Charge transfer with four strictly correlated electrons on 9 sites of a diamond lattice

A finite lattice model has four electrons, at most one per site. With coordinates in units of 1/√3, the sites are A (2,3,0), B (3,0,1), C (1,2,1), D (2,1,2), E (0,3,2), F (1,0,3), G (3,2,3), H (1,4,3), J (2,3,4). The Coulomb pair energy 60/r is rounded to w = 60, 37, 31, 26, 24, 21 at squared distances r² = 1, 8/3, 11/3, 16/3, 19/3, 8. For 0 ≤ x ≤ 0.9 the mean occupations are ρ = A 1 − x, B 0.3, C 0.5, D 0.4, E 0.3, F 0.1 + x, G 1 − x, H 0.1 + x, J 0.3. A plan is a mixture of configurations (lists of occupied sites) with these means, and V(x) is the least mean repulsion of any plan.

The pair energies are
   B  C  D  E  F  G  H  J
A 31 60 37 37 24 31 31 26
B    37 60 24 37 37 21 24
C       60 60 37 37 37 31
D          37 60 60 31 37
E             31 31 60 37
F                37 26 31
G                   37 60
H                      60

Lower bounds. For a potential u on the sites, let c be the least of repulsion minus summed u over the 126 configurations. Averaging over a plan gives V(x) ≥ c + Σ u_i ρ_i(x), a line of slope u_F + u_H − u_A − u_G. Each u below is optimal at the stated x, and a configuration that attains c is in brackets.
1. At x = 0, u = (31, 12, 48, 54, 6, 5, 48, 0, 24) has c = 233 − 139 = 94 (ABCG) and Σuρ = 137.7 − 74x, so V ≥ 231.7 − 74x.
2. At x = 0.9, u = (0, 9, 32, 55, 36, 23, 25, 51, 36) has c = 209 − 129 = 80 (ADFH) and Σuρ = 94.7 + 49x, so V ≥ 174.7 + 49x.
3. Lines 1 and 2 cross at x ≈ 0.46, where u = (15, 4, 40, 47, 5, 9, 24, 0, 6) has c = 226 − 88 = 138 (ACFG) and Σuρ = 83.2 − 30x, so V ≥ 221.2 − 30x.
4. Lines 1 and 3 cross at x ≈ 0.24, where u = (20, 10, 41, 52, 6, 10, 42, 0, 20) has c = 215 − 102 = 113 (ABDJ) and Σuρ = 115.1 − 52x, so V ≥ 228.1 − 52x.
5. Lines 2 and 3 cross at x ≈ 0.59, where u = (0, 7, 25, 46, 12, 12, 23, 8, 10) has c = 170 − 27 = 143 (ABFH) and Σuρ = 64.6 − 3x, so V ≥ 207.6 − 3x.
6. Lines 1 and 4 cross at x ≈ 0.16, where u = (25, 6, 46, 48, 6, 1, 42, 0, 20) has c = 209 − 97 = 112 (ABCJ) and Σuρ = 118.9 − 66x, so V ≥ 230.9 − 66x.
7. Lines 3 and 4 cross at x ≈ 0.31, where u = (15, 4, 40, 50, 5, 9, 27, 0, 6) has c = 226 − 91 = 135 (ACFG) and Σuρ = 87.4 − 33x, so V ≥ 222.4 − 33x.
8. Lines 3 and 5 cross at x ≈ 0.50, where u = (0, 6, 25, 45, 11, 11, 22, 6, 8) has c = 170 − 23 = 147 (ABFH) and Σuρ = 61.7 − 5x, so V ≥ 208.7 − 5x.
9. Lines 2 and 5 cross at x ≈ 0.63, where u = (0, 8, 26, 48, 29, 13, 24, 40, 26) has c = 211 − 103 = 108 (ADEJ) and Σuρ = 80.4 + 29x, so V ≥ 188.4 + 29x.
10. Lines 2 and 9 cross at x ≈ 0.69, where u = (0, 8, 33, 55, 36, 20, 24, 47, 33) has c = 211 − 124 = 87 (ADEJ) and Σuρ = 92.3 + 43x, so V ≥ 179.3 + 43x.
11. Lines 2 and 10 cross at x ≈ 0.77, where u = (0, 5, 32, 51, 36, 19, 21, 47, 32) has c = 211 − 119 = 92 (ADEJ) and Σuρ = 85.9 + 45x, so V ≥ 177.9 + 45x.

Upper bounds. At both ends, and wherever the highest line changes, a plan attains it:
x = 0: 0.3 ADEG + 0.2 ABCG + 0.2 ACGJ + 0.1 ABGJ + 0.1 ACFG + 0.1 ADGH costs 0.3·233 + 0.2·233 + 0.2·245 + 0.1·209 + 0.1·226 + 0.1·227 = 231.7.
Lines 1 and 6, x = 0.8/8 = 0.1: 0.2 ACFG + 0.2 ADEG + 0.2 ADGH + 0.1 ABCJ + 0.1 ABEG + 0.1 ACGJ + 0.1 BCGJ costs 0.2·226 + 0.2·233 + 0.2·227 + 0.1·209 + 0.1·191 + 0.1·245 + 0.1·226 = 224.3.
Lines 6 and 4, x = 2.8/14 = 0.2: 0.3 ACFG + 0.2 ADEJ + 0.2 ADGH + 0.1 ABEG + 0.1 BCGH + 0.1 BCGJ costs 0.3·226 + 0.2·211 + 0.2·227 + 0.1·191 + 0.1·206 + 0.1·226 = 217.7.
Lines 4 and 7, x = 5.7/19 = 0.3: 0.3 BCGH + 0.2 ACFG + 0.2 ADEJ + 0.1 ADFJ + 0.1 ADGH + 0.1 AEFG costs 0.3·206 + 0.2·226 + 0.2·211 + 0.1·215 + 0.1·227 + 0.1·191 = 212.5.
Lines 7 and 3, x = 1.2/3 = 0.4: 0.3 BCGH + 0.2 ADEJ + 0.1 ACFG + 0.1 ADFH + 0.1 ADFJ + 0.1 AEFG + 0.1 CFGH costs 0.3·206 + 0.2·211 + 0.1·226 + 0.1·209 + 0.1·215 + 0.1·191 + 0.1·211 = 209.2.
Lines 3 and 8, x = 12.5/25 = 0.5: 0.2 ADEJ + 0.2 ADFH + 0.2 BCGH + 0.2 CFGH + 0.1 AEFG + 0.1 BCFJ costs 0.2·211 + 0.2·209 + 0.2·206 + 0.2·211 + 0.1·191 + 0.1·197 = 206.2.
Lines 8 and 5, x = 1.1/2 = 0.55: 0.3 CFGH + 0.25 ADEJ + 0.15 ADFH + 0.1 BCGH + 0.05 ABFH + 0.05 BCFH + 0.05 BCFJ + 0.05 BEFG costs 0.3·211 + 0.25·211 + 0.15·209 + 0.1·206 + 0.05·170 + 0.05·195 + 0.05·197 + 0.05·197 = 205.95.
Lines 5 and 9, x = 19.2/32 = 0.6: 0.3 CFGH + 0.2 ADEJ + 0.2 ADFH + 0.1 BCFH + 0.1 BCGH + 0.1 BEFJ costs 0.3·211 + 0.2·211 + 0.2·209 + 0.1·195 + 0.1·206 + 0.1·184 = 205.8.
Lines 9 and 10, x = 9.1/14 = 0.65: 0.35 CFGH + 0.15 ADEJ + 0.15 ADFH + 0.15 BCFH + 0.1 BEFJ + 0.05 ADHJ + 0.05 BDEH costs 0.35·211 + 0.15·211 + 0.15·209 + 0.15·195 + 0.1·184 + 0.05·222 + 0.05·233 = 207.25.
Lines 10 and 11, x = 1.4/2 = 0.7: 0.3 CFGH + 0.2 BCFH + 0.1 ADEJ + 0.1 ADFH + 0.1 ADHJ + 0.1 BEFJ + 0.1 DEFH costs 0.3·211 + 0.2·195 + 0.1·211 + 0.1·209 + 0.1·222 + 0.1·184 + 0.1·245 = 209.4.
Lines 11 and 2, x = 3.2/4 = 0.8: 0.2 BCFH + 0.2 CFGH + 0.2 DEFH + 0.1 ADFH + 0.1 ADHJ + 0.1 BEFJ + 0.1 CFHJ costs 0.2·195 + 0.2·211 + 0.2·245 + 0.1·209 + 0.1·222 + 0.1·184 + 0.1·222 = 213.9.
x = 0.9: 0.3 DEFH + 0.2 BCFH + 0.2 CFHJ + 0.1 ADFH + 0.1 BFHJ + 0.1 CFGH costs 0.3·245 + 0.2·195 + 0.2·222 + 0.1·209 + 0.1·199 + 0.1·211 = 218.8.
Mixing neighbouring plans attains it in between, so V is exact throughout. Its greatest sag below its end-to-end chord is 18.33, and relative to that the largest gap was 54% with 2 lines, 13% with 3 or 4, 5.7% with 5 to 8, 2.7% with 9 and 0.73% with 10.

At a kink two potentials are optimal, so their difference stops a combination of counts n from fluctuating:
x | slope | in every optimal plan
0.1 | −74 → −66 | 3n(EH) + 2n(C) + n(FJ) = 3, and also n(CEH) = 1
0.2 | −66 → −52 | 9n(F) + 4n(BD) − 5n(AC) = −1, and also n(BDF) = 1
0.3 | −52 → −33 | n(H) − n(D) − 4n(A) − 5n(B) − 13n(J) − 14n(G) = −18, and also n(AB) = 1
0.4 | −33 → −30 | n(DG) = 1
0.5 | −30 → −5 | 4n(EH) − 4n(DG) − 17n(AC) = −17, and also n(AC) = 1
0.55 | −5 → −3 | n(HJ) − n(AC) = 0
0.6 | −3 → 29 | 31n(H) + 16n(E) + 15n(J) + n(D) − n(A) = 31, and also n(EH) = 1
0.65 | 29 → 43 | n(ABG) = 1
0.7 | 43 → 45 | n(AEH) − 2n(BG) − 3n(D) = −1, and also n(BDG) = 1
0.8 | 45 → 49 | n(ACE) = 1
For any bias b between −3 and 29, V(x) − bx is least at x = 0.6.